Intermediate Hamiltonians for a stretched-exponential well

In the continuum in three dimensions, H = −∇² + V(r) (ħ = 1, mass ½), with V(r) = −25e^(−√r). Bound the lowest level E with ℓ = 0 and with ℓ = 1, by splitting off a solvable Coulomb Hamiltonian H₀ and projecting the rest on N functions. Errors, in brackets, are relative to the binding energy.

Bounds are rounded outwards (lower ones down, upper ones up), and the Sturmians' κ and Z in the safe direction. Errors come from the printed numbers.

Write H = H₀ + W with W > 0. By Cauchy–Schwarz, W ≥ Σ|i⟩(B⁻¹)ᵢⱼ⟨j| for any N functions, where Bᵢⱼ = ⟨i|1/W|j⟩. Bazley takes H₀'s lowest eigenstates, so the levels are bounded below by those of an N×N matrix, but capped at the first level of H₀ that is left out. Ritz's upper bound uses ⟨i|W|j⟩ in place of B⁻¹. Integrals and eigenvalues are enclosed in interval arithmetic, and errors are measured from the middle of a validated node count's interval. The tables give that matrix's lowest eigenvalue, the cap, and the resulting bounds.

For ℓ = 0, −7.8573770 < E < −7.8573769, and the next level is between −4.326 and −4.325. The base potential −14/r leaves W = 14/r − 25e^(−√r). H₀'s levels begin −49, −49/4 and −49/9, and its first two reduced radial functions are r e^(−7r) and (1 − 7r/2)r e^(−7r/2). In the first, ⟨1/W⟩ ≈ 0.0219958, whose inverse 45.4632 replaces ⟨W⟩ ≈ 81.8295. For N = 2, with normalized functions, B ≈ [[0.02199581, −0.01311832], [−0.01311832, 0.1894306]] and B⁻¹ ≈ [[47.4218, 3.28402], [3.28402, 5.50640]].
N | matrix's lowest | cap | lower | Ritz | lower, next level
1 | −3.537 | −49/4 | −12.25 (56%) | 32.9 (519%) | −12.25 (183%)
2 | −8.339 | −49/9 | −8.34 (6.1%) | −7.52 (4.3%) | −5.45 (26%)
3 | −8.209 | −49/16 | −8.21 (4.5%) | −7.72 (1.7%) | −4.77 (10%)
4 | −8.176 | −1.96 | −8.18 (4.1%) | −7.73 (1.6%) | −4.63 (7.0%)
6 | −8.156 | −1 | −8.16 (3.9%) | −7.73 (1.6%) | −4.55 (5.2%)
The cap sets the lower bound on E at N = 1.

The deeper base −39/r, tuned for N = 6, has the levels −380.25, −95.0625 and −42.25. In its lowest state, ⟨1/W⟩ ≈ 0.00206946, whose inverse 483.218 replaces ⟨W⟩ ≈ 741.282. For N = 2, with normalized functions, B ≈ [[0.00206946, −0.000820975], [−0.000820975, 0.00901390]] and B⁻¹ ≈ [[501.332, 45.6607], [45.6607, 115.098]].
N | matrix's lowest | cap | lower | Ritz | lower, next level
1 | 103.0 | −95.0625 | −95.1 (1110%) | 362 (4710%) | −95.1 (2100%)
2 | 2.46 | −42.25 | −42.3 (438%) | 9.0 (215%) | −42.3 (878%)
3 | −6.880 | −1521/64 | −23.8 (203%) | −6.05 (23%) | −23.8 (450%)
4 | −7.8800 | −15.21 | −15.21 (94%) | −7.73 (1.6%) | −15.3 (254%)
6 | −7.9161 | −1521/196 | −7.917 (0.76%) | −7.821 (0.46%) | −7.77 (80%)
The cap sets the lower bound on E at N = 1, 2, 3 and 4.

Bound Coulomb states are not complete, but the Sturmians Sₙ, which are r e^(−κr) times Laguerre polynomials orthonormal in the weight 1/r, are. With a base −Z/r, they make H₀ + κ² diagonal, with entries 2κ(n + 1) − Z for n = 0, 1, …. Projecting W on Sₙ/r then proves E ≥ −κ² if that diagonal plus B⁻¹ is positive, and no omitted entry is negative. Any Z ≥ 14 keeps W positive, and Z is taken about as large as the omitted entries allow. The Ritz column uses its own κ, at which −κ² is its result. For N = 1, κ = 3.5 and Z = 14 give the entries −7 and 0, and B⁻¹ ≈ 9.65780 lifts the first to 2.7. For N = 2, κ = 2.80317 and Z = 16.8 give the entries −11.19366, −5.58732 and 0.01902. Then B ≈ [[0.0845058672, −0.0180660991], [−0.0180660991, 0.111407668]], and the sum [[1.0648127, 1.9878594], [1.9878594, 3.7110783]] has determinant 0.000018.
N | κ | Z | lower | Sturmian Ritz | time
1 | 3.5 | 14 | −12.25 (56%) | −6.00 (24%) | 90 ms
2 | 2.80317 | 16.8 | −7.85777 (0.0050%) | −7.75 (1.4%) | 0.2 s
3 | 2.8031052 | 22.4 | −7.857399 (0.00028%) | −7.85721 (0.0021%) | 0.4 s
From below, two Sturmians beat the best result with six bound states.

For ℓ = 1, −5.20340709 < E < −5.20340708, and the next level is between −3.1132 and −3.1131. With the base −14/r, H₀'s levels begin −49/4, −49/9 and −49/16, and its first two reduced radial functions are r²e^(−7r/2) and (1 − 7r/6)r²e^(−7r/3). In the first, ⟨1/W⟩ ≈ 0.137522, whose inverse 7.27156 replaces ⟨W⟩ ≈ 13.3472. For N = 2, with normalized functions, B ≈ [[0.1375221, −0.1286613], [−0.1286613, 1.183953]] and B⁻¹ ≈ [[8.09452, 0.879639], [0.879639, 0.940219]].
N | matrix's lowest | cap | lower | Ritz | lower, next level
1 | −4.978 | −49/9 | −5.45 (4.7%) | 1.10 (121%) | −5.45 (75%)
2 | −5.2266 | −49/16 | −5.227 (0.45%) | −5.188 (0.30%) | −3.44 (10%)
3 | −5.2251 | −1.96 | −5.226 (0.43%) | −5.188 (0.30%) | −3.193 (2.6%)
4 | −5.2249 | −49/36 | −5.225 (0.41%) | −5.188 (0.30%) | −3.156 (1.4%)
6 | −5.2249 | −49/64 | −5.225 (0.41%) | −5.188 (0.30%) | −3.145 (1.0%)
The cap sets the lower bound on E at N = 1.

The deeper base −36/r, tuned for N = 6, has the levels −81, −36 and −81/4. In its lowest state, ⟨1/W⟩ ≈ 0.00884710, whose inverse 113.031 replaces ⟨W⟩ ≈ 146.948. For N = 2, with normalized functions, B ≈ [[0.008847100, −0.003560448], [−0.003560448, 0.02485766]] and B⁻¹ ≈ [[119.9454, 17.18020], [17.18020, 42.68983]].
N | matrix's lowest | cap | lower | Ritz | lower, next level
1 | 32.03 | −36 | −36.0 (592%) | 66.0 (1370%) | −36.0 (1060%)
2 | −0.746 | −81/4 | −20.3 (290%) | 1.53 (129%) | −20.3 (552%)
3 | −4.760 | −12.96 | −12.96 (149%) | −4.47 (14%) | −12.96 (316%)
4 | −5.1934 | −9 | −9.00 (73%) | −5.180 (0.45%) | −9.00 (189%)
6 | −5.203662 | −81/16 | −5.20367 (0.0051%) | −5.20314 (0.0051%) | −5.07 (63%)
The cap sets the lower bound on E at N = 1, 2, 3 and 4.

With Sturmians, the entries are 2κ(n + 2) − Z. For N = 1, κ = 2.334 and Z = 14 give the entries −4.664 and 0.004, and B⁻¹ ≈ 5.01940 lifts the first to 0.36. For N = 2, κ = 2.28122 and Z = 18.2 give the entries −9.07512, −4.51268 and 0.04976. Then B ≈ [[0.104072479, −0.0240708609], [−0.0240708609, 0.126902780]], and the sum [[0.9744516, 1.906198], [1.906198, 3.728935]] has determinant 0.000076.
N | κ | Z | lower | Sturmian Ritz | time
1 | 2.334 | 14 | −5.45 (4.7%) | −4.41 (15%) | 0.1 s
2 | 2.28122 | 18.2 | −5.20397 (0.011%) | −5.177 (0.51%) | 0.2 s
3 | 2.2810991 | 22.8 | −5.2034132 (0.00012%) | −5.20286 (0.011%) | 0.3 s
From below, three Sturmians beat the best result with six bound states.